Anticommuting sets for the XYZ model on a square

Each site has a spin ½ with Pauli matrices X, Y, Z, and a string is a product of these. Enclose the lowest eigenvalue E₀ of
  (a) H = X₁X₂ + X₁X₄ + X₂X₃ + X₃X₄ + 2Y₁Y₂ + 2Y₁Y₄ + 2Y₂Y₃ + 2Y₃Y₄ + 2Z₁Z₂ + 2Z₁Z₄ + 2Z₂Z₃ + 2Z₃Z₄
  (b) H = X₁X₂ + X₁X₄ + X₂X₃ + X₃X₄ + 4Y₁Y₂ + 4Y₁Y₄ + 4Y₂Y₃ + 4Y₃Y₄ + 2Z₁Z₂ + 2Z₁Z₄ + 2Z₂Z₃ + 2Z₃Z₄

Bounds are rounded outwards (lower ones down, upper ones up). Percentages come from the rounded numbers as printed.

(a) Giving each term its own lowest eigenvalue, E₀ ≥ −20. These terms anticommute:
  X₁X₂ with Y₁Y₄, Y₂Y₃, Z₁Z₄, Z₂Z₃
  X₁X₄ with Y₁Y₂, Y₃Y₄, Z₁Z₂, Z₃Z₄
  X₂X₃ with Y₁Y₂, Y₃Y₄, Z₁Z₂, Z₃Z₄
  X₃X₄ with Y₁Y₄, Y₂Y₃, Z₁Z₄, Z₂Z₃
  Y₁Y₂ with Z₁Z₄, Z₂Z₃
  Y₁Y₄ with Z₁Z₂, Z₃Z₄
  Y₂Y₃ with Z₁Z₂, Z₃Z₄
  Y₃Y₄ with Z₁Z₄, Z₂Z₃
A sum Σ aP of mutually anticommuting strings squares to Σ a², so it is at least −√(Σ a²). Splitting the terms into such groups,
  2Z₁Z₂ + X₁X₄ ≥ −√(4 + 1) = −√5
  2Y₁Y₂ + 2Z₁Z₄ ≥ −√(4 + 4) = −2√2
  2Z₂Z₃ + 2Y₃Y₄ ≥ −√(4 + 4) = −2√2
  2Y₂Y₃ + 2Z₃Z₄ ≥ −√(4 + 4) = −2√2
  X₃X₄ + 2Y₁Y₄ ≥ −√(1 + 4) = −√5
  X₁X₂ + X₂X₃ ≥ −2 (term by term)
and E₀ ≥ −2 − 6√2 − 2√5 ≥ −14.9575.

Putting a = ⟨P⟩ gives Σ⟨P⟩² ≤ 1 on any such set. These inequalities can be added with weights, even where the sets overlap. The weighted sets
  1 × {X₂X₃, Z₁Z₂}
  2 × {Y₁Y₂, Z₂Z₃}
  1 × {X₁X₂, Y₂Y₃}
  1 × {Y₂Y₃, Z₁Z₂}
  1 × {X₃X₄, Z₁Z₄}
  2 × {Y₁Y₄, Z₃Z₄}
  1 × {X₁X₄, Y₃Y₄}
  1 × {Y₃Y₄, Z₁Z₄}
add up to ⟨X₁X₂⟩² + ⟨X₁X₄⟩² + ⟨X₂X₃⟩² + ⟨X₃X₄⟩² + 2⟨Y₁Y₂⟩² + 2⟨Y₁Y₄⟩² + 2⟨Y₂Y₃⟩² + 2⟨Y₃Y₄⟩² + 2⟨Z₁Z₂⟩² + 2⟨Z₁Z₄⟩² + 2⟨Z₂Z₃⟩² + 2⟨Z₃Z₄⟩² ≤ 10. By Cauchy–Schwarz, with each squared coupling divided by its coefficient in that sum,
  ⟨H⟩² ≤ 10·(1 + 1 + 1 + 1 + 4/2 + 4/2 + 4/2 + 4/2 + 4/2 + 4/2 + 4/2 + 4/2) = 200,
so E₀ ≥ −10√2 ≥ −14.1422.

For an upper bound, start from the state with Z₁Z₂ = Y₁Y₂ = Z₃Z₄ = Y₃Y₄ = −1. With c = cos θ and s = sin θ, U = exp(iθG/2) has U†PU = cP + i·sPG if P anticommutes with G. Apply U in turn for
  G = Y₂X₃Z₄, c₁ = 4/5, s₁ = 3/5
  G = Z₂X₃Y₄, c₂ = 21/29, s₂ = −20/29
  G = Z₁Y₂X₃, c₃ = 40/41, s₃ = −9/41
Only products of the fixed strings have nonzero means in the starting state, so ⟨X₁X₂⟩ = ⟨X₃X₄⟩ = −c₁c₂ = −84/145, ⟨X₁X₄⟩ = ⟨X₂X₃⟩ = s₁s₂c₃ + c₁s₃ = −84/145, ⟨Y₁Y₂⟩ = ⟨Y₃Y₄⟩ = −c₂c₃ = −840/1189, ⟨Y₁Y₄⟩ = ⟨Y₂Y₃⟩ = −s₁c₃ − c₁s₂s₃ = −840/1189, ⟨Z₁Z₂⟩ = ⟨Z₃Z₄⟩ = −c₁c₃ + s₁s₂s₃ = −20/29, ⟨Z₁Z₄⟩ = ⟨Z₂Z₃⟩ = s₂ = −20/29. This gives ⟨H⟩ = −84/145 − 84/145 − 84/145 − 84/145 + 2·(−840/1189) + 2·(−840/1189) + 2·(−840/1189) + 2·(−840/1189) + 2·(−20/29) + 2·(−20/29) + 2·(−20/29) + 2·(−20/29) ≤ −13.4862.

Hence −14.1422 ≤ E₀ ≤ −13.4862, a gap of 4.9% of the trial energy's depth below the spectrum's mean (at 0). Numerically (uncertified) E₀ ≈ −13.4891, so the lower bound has over 99% of the slack. In the numerical ground state the sets have Σ⟨P⟩² ≈ 0.83, 0.97, 0.83, 0.97, 0.83, 0.97, 0.83, 0.97. Equality in the bound would need, among other things, ⟨X₁X₂⟩ ≈ −0.71, ⟨X₁X₄⟩ ≈ −0.71 and ⟨X₂X₃⟩ ≈ −0.71, where that state has −0.59, −0.59 and −0.59.

(b) Term by term, E₀ ≥ −28. Grouping the terms,
  X₁X₂ + 2Z₂Z₃ ≥ −√(1 + 4) = −√5
  2Z₁Z₂ + 4Y₁Y₄ ≥ −√(4 + 16) = −2√5
  4Y₁Y₂ + X₂X₃ ≥ −√(16 + 1) = −√17
  4Y₂Y₃ + X₃X₄ ≥ −√(16 + 1) = −√17
  X₁X₄ + 2Z₃Z₄ ≥ −√(1 + 4) = −√5
  2Z₁Z₄ + 4Y₃Y₄ ≥ −√(4 + 16) = −2√5
and E₀ ≥ −6√5 − 2√17 ≥ −21.6627.

The weighted sets
  1 × {X₂X₃, Y₁Y₂}
  2 × {Y₁Y₂, Z₂Z₃}
  1 × {X₁X₂, Y₂Y₃}
  2 × {Y₂Y₃, Z₁Z₂}
  1 × {X₃X₄, Y₁Y₄}
  2 × {Y₁Y₄, Z₃Z₄}
  1 × {X₁X₄, Y₃Y₄}
  2 × {Y₃Y₄, Z₁Z₄}
add up to ⟨X₁X₂⟩² + ⟨X₁X₄⟩² + ⟨X₂X₃⟩² + ⟨X₃X₄⟩² + 3⟨Y₁Y₂⟩² + 3⟨Y₁Y₄⟩² + 3⟨Y₂Y₃⟩² + 3⟨Y₃Y₄⟩² + 2⟨Z₁Z₂⟩² + 2⟨Z₁Z₄⟩² + 2⟨Z₂Z₃⟩² + 2⟨Z₃Z₄⟩² ≤ 12. By Cauchy–Schwarz,
  ⟨H⟩² ≤ 12·(1 + 1 + 1 + 1 + 16/3 + 16/3 + 16/3 + 16/3 + 4/2 + 4/2 + 4/2 + 4/2) = 400,
so E₀ ≥ −20.

For an upper bound, start from the uniform mixture with Y₁Y₂ = Y₂Y₃ = Y₁Y₄ = −1. Apply U in turn for
  G = Y₂Z₃X₄, c₁ = 12/13, s₁ = 5/13
  G = X₁Y₂Z₄, c₂ = 24/25, s₂ = −7/25
  G = Y₁X₂Z₃, c₃ = 24/25, s₃ = −7/25
  G = Z₁X₂Y₄, c₄ = 24/25, s₄ = 7/25
Then ⟨X₁X₂⟩ = s₁s₂s₃c₄ − c₁s₄ = −9324/40625, ⟨X₁X₄⟩ = c₁s₂c₃ = −2016/8125, ⟨X₂X₃⟩ = c₁c₂s₃ = −2016/8125, ⟨X₃X₄⟩ = −s₁c₂c₃c₄ = −13824/40625, ⟨Y₁Y₂⟩ = ⟨Y₃Y₄⟩ = −c₂c₃ = −576/625, ⟨Y₁Y₄⟩ = ⟨Y₂Y₃⟩ = −c₁c₄ − s₁s₂s₃s₄ = −36343/40625, ⟨Z₁Z₂⟩ = −c₁c₂c₃s₄ = −48384/203125, ⟨Z₁Z₄⟩ = s₂c₃c₄ = −4032/15625, ⟨Z₂Z₃⟩ = c₂s₃c₄ = −4032/15625, ⟨Z₃Z₄⟩ = −s₁c₄ + c₁s₂s₃s₄ = −70884/203125. This gives ⟨H⟩ = −9324/40625 − 2016/8125 − 2016/8125 − 13824/40625 + 4·(−576/625) + 4·(−36343/40625) + 4·(−36343/40625) + 4·(−576/625) + 2·(−48384/203125) + 2·(−4032/15625) + 2·(−4032/15625) + 2·(−70884/203125) ≤ −17.8021.

Hence −20 ≤ E₀ ≤ −17.8021, a gap of 12% of the trial energy's depth below the spectrum's mean (at 0). Numerically E₀ ≈ −19.6974, so the upper bound has 86% of the slack. In the ground state the sets have Σ⟨P⟩² ≈ 0.95, 0.99, 0.95, 0.99, 0.95, 0.99, 0.95, 0.99. Equality in the bound would need, among other things, ⟨Z₁Z₂⟩ ≈ −0.60, ⟨Z₁Z₄⟩ ≈ −0.60 and ⟨Z₂Z₃⟩ ≈ −0.60, where that state has −0.54, −0.54 and −0.54.